Casimir inequalities for the spin-(3/2, ½, ½, 3/2) Heisenberg orthogonal-dimer chain

Each cell n ∈ ℤ has spins aₙ, bₙ, cₙ and dₙ of lengths 3/2, ½, ½ and 3/2 (ħ = 1), and

H = Σₙ [aₙ·bₙ + aₙ·cₙ + bₙ·dₙ + cₙ·dₙ + 2 (bₙ·cₙ + dₙ·aₙ₊₁)].

Bound the ground-state energy per cell, e, in exact rationals by adding angular momenta.

Bounds and percentage ranges are rounded outwards (lower ends down, upper ends up). The gap and percentages come from the printed bounds.

Averaged over n, let x = ⟨aₙ·bₙ + aₙ·cₙ + bₙ·dₙ + cₙ·dₙ⟩/4, y = ⟨bₙ·cₙ⟩ and z = ⟨dₙ·aₙ₊₁⟩, so that e = 4x + 2y + 2z. A block here is two groups of spins, with one coupling inside each and one between them. The pairs in a group of total length A add up to [A(A + 1) − Σs(s + 1)]/2, and groups of lengths A ≥ B have a scalar product in [−B(A + 1), AB]. A block's lowest level, averaged over its images under the lattice's symmetries, is a linear inequality on the means, and a linear program combines these.

Single bonds give x ≥ −5/4, y ≥ −3/4 and z ≥ −15/4, so e ≥ −5 − 3/2 − 15/2 = −14.

Blocks of three spins:
- b₁·(a₁ + d₁) ≥ −½×(3 + 1), so x ≥ −1 (the last optimum had −5/4).
- With b₁ + c₁ of length 0 or 1, 2 a₁·(b₁ + c₁) + 5 b₁·c₁ is at least 0 − 15/4 = −15/4 or −5 + 5/4 = −15/4, so 4x + 5y ≥ −15/4 (was −35/4).
- d₁·(c₁ + a₂) ≥ −3/2×(2 + 1), so x + z ≥ −9/2 (was −5).
Then e = (2/5)x + (2/5)(4x + 5y) + 2(x + z) ≥ −2/5 − 3/2 − 9 = −109/10 = −10.9. An optimal point is x = −1, y = 1/20, z = −7/2.

Blocks of four spins:
- With b₁ + c₁ of length 0 or 1, (a₁ + d₁)·(b₁ + c₁) + 4 b₁·c₁ is at least 0 − 3 = −3 or −4 + 1 = −3, so x + y ≥ −3/4 (was −19/20).
Then e = 2(x + y) + 2(x + z) ≥ −3/2 − 9 = −21/2 = −10.5. An optimal point is x = −3/4, y = 0, z = −15/4. Such blocks of five or six gain nothing in x, y and z alone.

Bring in the uncoupled p = ⟨bₙ·aₙ₊₁ + cₙ·aₙ₊₁ + dₙ·bₙ₊₁ + dₙ·cₙ₊₁⟩/4, which must cancel in the end:
- With b₁ + c₁ + a₂ of length ½, 3/2 or 5/2, 5 d₁·(b₁ + c₁ + a₂) + 3 (b₁·c₁ + b₁·a₂ + c₁·a₂) is at least −25/4 − 27/4 = −13, −75/4 − 9/4 = −21 or −105/4 + 21/4 = −21, so 10x + 3y + 5z + 6p ≥ −21.
- d₁·(b₁ + c₁ + a₂) ≥ −3/2×(5/2 + 1), so 2x + z ≥ −21/4.
- With b₁ + c₁ of length 0 or 1, −2 a₂·(b₁ + c₁) + 3 b₁·c₁ is at least 0 − 9/4 = −9/4 or −3 + 3/4 = −9/4, so 3y − 4p ≥ −9/4.
Then e = (4/15)(10x + 3y + 5z + 6p) + (2/3)(2x + z) + (2/5)(3y − 4p) ≥ −28/5 − 7/2 − 9/10 = −10. An optimal point is x = −1, y = 1/4, z = −13/4, p = 3/4.

All two-group blocks of up to six among seven consecutive spins (ordered a₁, b₁, c₁, d₁, a₂, …), with 11 unknowns, stay at −10. The uncoupled p was picked with hindsight, by trying subsets of the means in this program's certificate.

From above, take products of blocks in which two groups at full length are coupled to their least total spin. The projection theorem gives the moments, and a bond between blocks has their product. Periods of 1 and 2 cells were searched.
- Single spins, repeated every two cells: point a₁, d₁, b₂, c₂ up and b₁, c₁, a₂, d₂ down. Then x = −3/4, y = 1/4 and z = −9/4, so e ≤ −7.
- Pairs, repeated every cell: couple b₁ with c₁ to a singlet, so that ⟨b₁·c₁⟩ = −3/4; couple d₁ with a₂ to a singlet, so that ⟨d₁·a₂⟩ = −15/4. Then x = 0, y = −3/4 and z = −15/4, so e ≤ −9.
- Up to five spins: nothing lower was found.

Numerically, weighted clusters of 9 spins certify e ≥ −9.657 (0.2 s for the best cluster tried), and a matrix-product state of bond dimension 32 certifies e ≤ −9.511 (0.7 s). The gap between the rational bounds −10 and −9 is 1.00, about 11% of |e| ≈ 9.511. By the numerical bounds, the rational lower bound's own error is 34 to 49% of that gap.

The matrix-product state has x = −0.866, y = 0.250, z = −3.274 and p = 0.625 (uncertified). Its excess over −10, which includes its own error, is the sum of each inequality's slack times its multiplier:

inequality | slack | multiplier | product
10x + 3y + 5z + 6p ≥ −21 | 0.470 | 4/15 | 0.125
2x + z ≥ −21/4 | 0.244 | 2/3 | 0.163
3y − 4p ≥ −9/4 | 0.500 | 2/5 | 0.200

These products, from the rounded means, add up to 0.488.

With coupling J on the y and z bonds, e = 4x + Jy + Jz. Leaving out the uncoupled pairs, the inequalities above give:

J | optimal x, y, z | e ≥
0 to 4/3 | −1, 1/4, −13/4 | −4 − 3J
4/3 to 4 | −3/4, 0, −15/4 | −3 − (15/4)J